Testing a trial state with one node for a Hulthén potential with exponential terms

(a) A particle in three dimensions has H = −∇² + V with V = −1/(e^r − 1) − 16e^(−r) (ħ²/2m = 1). E₀ < E₁ < … are its levels among s states. On u = rψ, with u(0) = 0, H acts as −u″ + Vu. Put z = 1 − e^(−r) ∈ (0, 1), so that z′ = 1 − z and V = −1/z − 15 + 16z. The state u = (z − 9/16)φ with φ = z e^(−r) has as many nodes as the eigenfunction of E₁, and mean energy C. Prove or refute the claim E₁ ≤ C.
(b) As in (a), with V = −16/(e^r − 1) − 16e^(−r) (which becomes 16z − 16/z), u = (z − 3/16)φ in place of (z − 9/16)φ and φ = z e^(−8r).

Bounds are rounded outwards (lower ones down, upper ones up), and C is rounded towards E₁. Gaps and percentages come from the rounded numbers as printed.

(a) The variational principle covers the trial state only if it is orthogonal to the exact lowest state. Here u′/φ = −9/(16z) + 25/8 − 3z. Averaging over the normalized φ², ⟨zⁿ⁺¹⟩/⟨zⁿ⟩ = (n + 3)/(n + 5), so ⟨1/z²⟩ = 6, ⟨1/z⟩ = 2, ⟨z⟩ = 3/5, ⟨z²⟩ = 2/5 and ⟨z³⟩ = 2/7. Then
  norm = ⟨81/256 − 9z/8 + z²⟩ = 81/256 − 27/40 + 2/5 = 53/1280
  kinetic = ⟨81/(256z²) − 225/(64z) + 841/64 − 75z/4 + 9z²⟩ = 243/128 − 225/32 + 841/64 − 45/4 + 18/5 = 229/640
  potential = ⟨−81/(256z) − 927/256 + 335z/16 − 33z² + 16z³⟩ = −81/128 − 927/256 + 201/16 − 66/5 + 32/7 = −2867/8960
so C = (229/640 − 2867/8960)/(53/1280) = 339/371 > 0.91.

The Hulthén potential V₀ = −9/z has levels eₙ = −(9 + (n + 1)²)²/(2n + 2)² while (n + 1)² < 9, and a continuum from −9. Since
  z(V − V₀ − 61/8) = 8 − 181z/8 + 16z² = 16(z − 181/256)² + 7/4096 ≥ 0
min–max gives E₁ ≥ −169/16 + 61/8 = −47/16.

A second Ritz value is always an upper bound. Take φ = z e^(−r/2) and the orthogonal χ = (z − 3/4)φ. Matrix elements are taken as (g, Hh) = ∫(g′h′ + Vgh). Averaging over the normalized φ², ⟨zⁿ⁺¹⟩/⟨zⁿ⟩ = (n + 3)/(n + 4), so ⟨1/z²⟩ = 3, ⟨1/z⟩ = 3/2, ⟨z⟩ = 3/4, ⟨z²⟩ = 3/5 and ⟨z³⟩ = 1/2. Then
  (φ, Hφ) = ⟨1/z² − 4/z − 51/4 + 16z⟩ = 3 − 6 − 51/4 + 12 = −15/4
  (φ, Hχ) = ⟨−3/(4z²) + 5/z + 49/16 − 93z/4 + 16z²⟩ = −9/4 + 15/2 + 49/16 − 279/16 + 48/5 = 19/40
  (χ, Hχ) = ⟨9/(16z²) − 21/(4z) + 421/64 + 119z/8 − 131z²/4 + 16z³⟩ = 27/16 − 63/8 + 421/64 + 357/32 − 393/20 + 8 = −33/320
  ‖χ‖² = ⟨9/16 − 3z/2 + z²⟩ = 9/16 − 9/8 + 3/5 = 3/80
The Ritz values solve (E + 15/4)(E + 11/4) = 361/60, so E₀ ≤ −13/4 − √((1/2)² + 361/60) = −13/4 − √1410/15 < −5.75 and E₁ ≤ −13/4 + √((1/2)² + 361/60) = √1410/15 − 13/4 < −0.74. That is less than C, so the claim is true here.

So −2.94 ≤ E₁ ≤ −0.74, a gap of 45% of the spacing E₁ − E₀ (4.89). Numerically (uncertified) E₁ ≈ −1.078. On the same scale the lower bound misses it by 38%, and the upper by 6.9%.

(b) Here u′/φ = −3/(16z) + 59/16 − 10z. Averaging over the normalized φ², ⟨zⁿ⁺¹⟩/⟨zⁿ⟩ = (n + 3)/(n + 19), so ⟨1/z²⟩ = 153, ⟨1/z⟩ = 9, ⟨z⟩ = 3/19, ⟨z²⟩ = 3/95 and ⟨z³⟩ = 1/133. Then
  norm = ⟨9/256 − 3z/8 + z²⟩ = 9/256 − 9/152 + 3/95 = 183/24320
  kinetic = ⟨9/(256z²) − 177/(128z) + 4441/256 − 295z/4 + 100z²⟩ = 1377/256 − 1593/128 + 4441/256 − 885/76 + 60/19 = 1091/608
  potential = ⟨−9/(16z) + 6 − 247z/16 − 6z² + 16z³⟩ = −81/16 + 6 − 39/16 − 18/95 + 16/133 = −2087/1330
so C = (1091/608 − 2087/1330)/(183/24320) = 38344/1281 > 29.93.

Let ξ = P exp(−∫W dr) have one node. States that vanish at ξ's node form a subspace of codimension one, on which Barta's argument works on each side, so E₁ ≥ inf U with U = Hξ/ξ = V + W′ − W² + (2WP′ − P″)/P. W is chosen to cancel the pole, and primes mean d/dr. Take P = z − 1/5 and W = 9/2 − 1/z. Then
  2WP′ − P″ = −2/z + 12 − 10z = (10/z − 10)(z − 1/5)
  V + W′ − W² = −8/z − 81/4 + 16z
  U = 2/z − 121/4 + 16z
  z(U + 19) = 2 − 45z/4 + 16z² = 16(z − 45/128)² + 23/1024 ≥ 0
so E₁ ≥ −19.

Take φ = z e^(−7r/2) and the orthogonal χ = (z − 3/10)φ. Averaging over the normalized φ², ⟨zⁿ⁺¹⟩/⟨zⁿ⟩ = (n + 3)/(n + 10), so ⟨1/z²⟩ = 36, ⟨1/z⟩ = 9/2, ⟨z⟩ = 3/10, ⟨z²⟩ = 6/55 and ⟨z³⟩ = 1/22. Then
  (φ, Hφ) = ⟨1/z² − 25/z + 81/4 + 16z⟩ = 36 − 225/2 + 81/4 + 24/5 = −1029/20
  (φ, Hχ) = ⟨−3/(10z²) + 19/(2z) − 1463/40 + 399z/20 + 16z²⟩ = −54/5 + 171/4 − 1463/40 + 1197/200 + 96/55 = 854/275
  (χ, Hχ) = ⟨9/(100z²) − 69/(20z) + 9649/400 − 5141z/100 + 413z²/20 + 16z³⟩ = 81/25 − 621/40 + 9649/400 − 15423/1000 + 1239/550 + 8/11 = −1211/2000
  ‖χ‖² = ⟨9/100 − 3z/5 + z²⟩ = 9/100 − 9/50 + 6/55 = 21/1100
The Ritz values solve (E + 1029/20)(E + 1903/60) = 416752/825, so E₀ ≤ −499/12 − √((148/15)² + 416752/825) < −66.12 and E₁ ≤ −499/12 + √((148/15)² + 416752/825) < −17.03. That is less than C, so the claim is true here.

So −19.00 ≤ E₁ ≤ −17.03, a gap of 3.8% of the spacing E₁ − E₀ (52.5). Numerically (uncertified) E₁ ≈ −17.115. On the same scale the lower bound misses it by 3.6%, and the upper by 0.16%.